A donor in a prolate valley and a magnetic field

The masses along x, y and z are 1, 1 and 10. In effective atomic units H = ½(p_x + A_x)² + ½(p_y + A_y)² + 0.05p_z² − 1/r, with A = 0.025(−y, x, 0) for a field B = 0.05. Enclose E, the second level with L_z = m = 0 and odd parity under z → −z, in the 3D continuum.

Bounds are rounded outwards (lower ones down, upper ones up). Gaps and percentages come from the printed numbers.

Without the attraction the spectrum starts at E₀ = 0.025, the lowest Landau level.

Lowering every inverse mass to 0.1 and dropping the harmonic term leaves a Coulomb level with n = 3, so E ≥ −1/(2·0.1·3²) ≥ −0.5556.

To prove E ≥ ε, show that H − ε has at most one negative eigenvalue. For a share t of the kinetic energy, write H − ε = [t(p² + λ²)/2 − 1/r] + W. The bracket is diagonal in the Sturmians, which are Coulomb functions with the common exponent λ and ⟨1/r⟩ = 1. Its entries are tλn − 1, with n = radial nodes + ℓ + 1, so only the first few are negative. W is a sum of squares ‖Xψ‖². Projecting each Xψ on a few Sturmians can only lower it, and leaves a finite matrix (Bazley–Fox).

Take t = 0.1, λ = 2.65 and ε = −0.3287, so that W = 0.45|p_x − ip_y − 0.025i(x − iy)|² + 0.00003125(x² + y²) + 0.000075 in this sector, where |X|² means X†X. Drop the last term, which is positive. Let c₁ to c₈ be ψ's coefficients on (nℓ) = 2p, 3p, 4p, 4f, 5p, 5f, 6p, 6f. The bracket is nonnegative on all others, and on these it gives
  −0.47c₁² − 0.205c₂² + 0.06c₃² + 0.06c₄² + 0.325c₅² + 0.325c₆² + 0.59c₇² + 0.59c₈².
Projected on n ≤ 4, the term in |p_x − ip_y − 0.025i(x − iy)|² adds
  0.8917(c₁ + 0.3915c₂ − 0.3191c₃ + 0.9661c₄ − 0.1752c₅ + 0.3442c₆ + 0.001610c₇ − 0.002581c₈)²
  + 0.8604(c₂ + 0.02871c₃ − 0.01728c₄ − 0.4732c₅ + 0.9302c₆ + 0.004289c₇ − 0.006877c₈)².
The term in x² + y² adds
  1.008e-5(c₁ − 1.500c₂ + 0.9487c₃ − 1.265c₄ − 0.2236c₅ + 0.4472c₆)²
  + 1.763e-5(c₂ − 1.897c₃ + 0.7228c₄ + 1.342c₅ − 1.406c₆ − 0.3381c₇ + 0.5421c₈)².
The sum has the diagonal 0.422, 0.792, 0.152, 0.893, 0.545, 1.18, 0.590, 0.590. Eliminating c₈ down to c₁ gives the pivots 0.590, 0.590, 1.18, 0.386, 0.820, 0.066, 0.018, −0.423. With only one negative pivot, E ≥ −0.3287.

Now every square is projected on n ≤ N + 1 and ℓ ≤ max ℓ + 1. The upper bound is Rayleigh–Ritz's on n ≤ N, with its own λ, and both are checked in interval arithmetic.
N | max ℓ | functions | λ | t | lower | upper | gap/binding | seconds, given λ
3 | 2 | 2 | 2.6 | 0.099 | −0.34 | −0.116 | 1.0 | 0.06
4 | 3 | 4 | 2.6 | 0.099 | −0.32 | −0.134 | 0.83 | 0.05
6 | 5 | 9 | 2.6 | 0.076 | −0.236 | −0.173 | 0.28 | 0.07
8 | 7 | 16 | 2.6 | 0.068 | −0.2080 | −0.1905 | 0.078 | 0.07
11 | 10 | 30 | 2.6 | 0.066 | −0.2000 | −0.1968 | 0.014 | 0.07
15 | 14 | 56 | 3 | 0.049 | −0.19866 | −0.19835 | 0.0014 | 0.08
21 | 18 | 108 | 3 | 0.049 | −0.198521 | −0.1984989 | 9.9e-5 | 0.1
29 | 22 | 198 | 4 | 0.027 | −0.19850893 | −0.19850755 | 6.2e-6 | 0.1
41 | 28 | 378 | 5 | 0.017 | −0.198508311 | −0.198508263 | 2.1e-7 | 0.4
λ and t are only roughly tuned in each row, so a row can do worse than an earlier bound. The binding energy obeys 0.223508263 ≤ E₀ − E ≤ 0.223508311, and relative gaps use its lower end. The earlier lower bounds fall short of the best upper one by 160% (heaviest mass) and 58% (the worked projection).

At N = 21 and ε = −0.198521, W = 0.4755|p_x − ip_y − 0.025i(x − iy)|² + 0.0000153125(x² + y²) + 0.0255p_z² + 0.001796. Without the term in |p_x − ip_y − 0.025i(x − iy)|², the bound is −0.72; without x² + y², the bound is −0.19864; without p_z², the bound is −0.281.

Keeping only the lowest angular momenta, at N = 21 and the same λ, with t searched afresh:
max ℓ | its weight in ψ at N = 41 (uncertified) | lower | upper
1 | 0.7594 | −0.33 | −0.116
3 | 0.1718 | −0.248 | −0.164
5 | 0.0488 | −0.215 | −0.186
7 | 0.0145 | −0.2026 | −0.1945
9 | 0.0040 | −0.1996 | −0.1973

The best Ritz function's moments (uncertified) are ⟨1/r⟩ ≈ 0.407, ⟨x² + y²⟩ ≈ 7.78, ⟨z²⟩ ≈ 5.18, ⟨p_x² + p_y²⟩ ≈ 0.209 and ⟨p_z²⟩ ≈ 2.02.

Other levels, bounded the same way:
sector | level | lower | upper | level − E ≥ | ≤
m = 0, even in z | 1 | −0.92212 | −0.92209 | −0.72362 | −0.72358
m = −1, even in z | 1 | −0.19413 | −0.19412 | 0.00437 | 0.00439
m = −1, odd in z | 1 | −0.13490 | −0.13489 | 0.06360 | 0.06362
m = 0, odd in z | 1 | −0.39455 | −0.39453 | −0.19605 | −0.19602

Varying B:
B | E₀ | binding at least | at most
0.015 | 0.0075 | 0.20827 | 0.20828
0.035 | 0.0175 | 0.21726 | 0.21727
0.05 | 0.025 | 0.22350 | 0.22351
0.07 | 0.035 | 0.23122 | 0.23125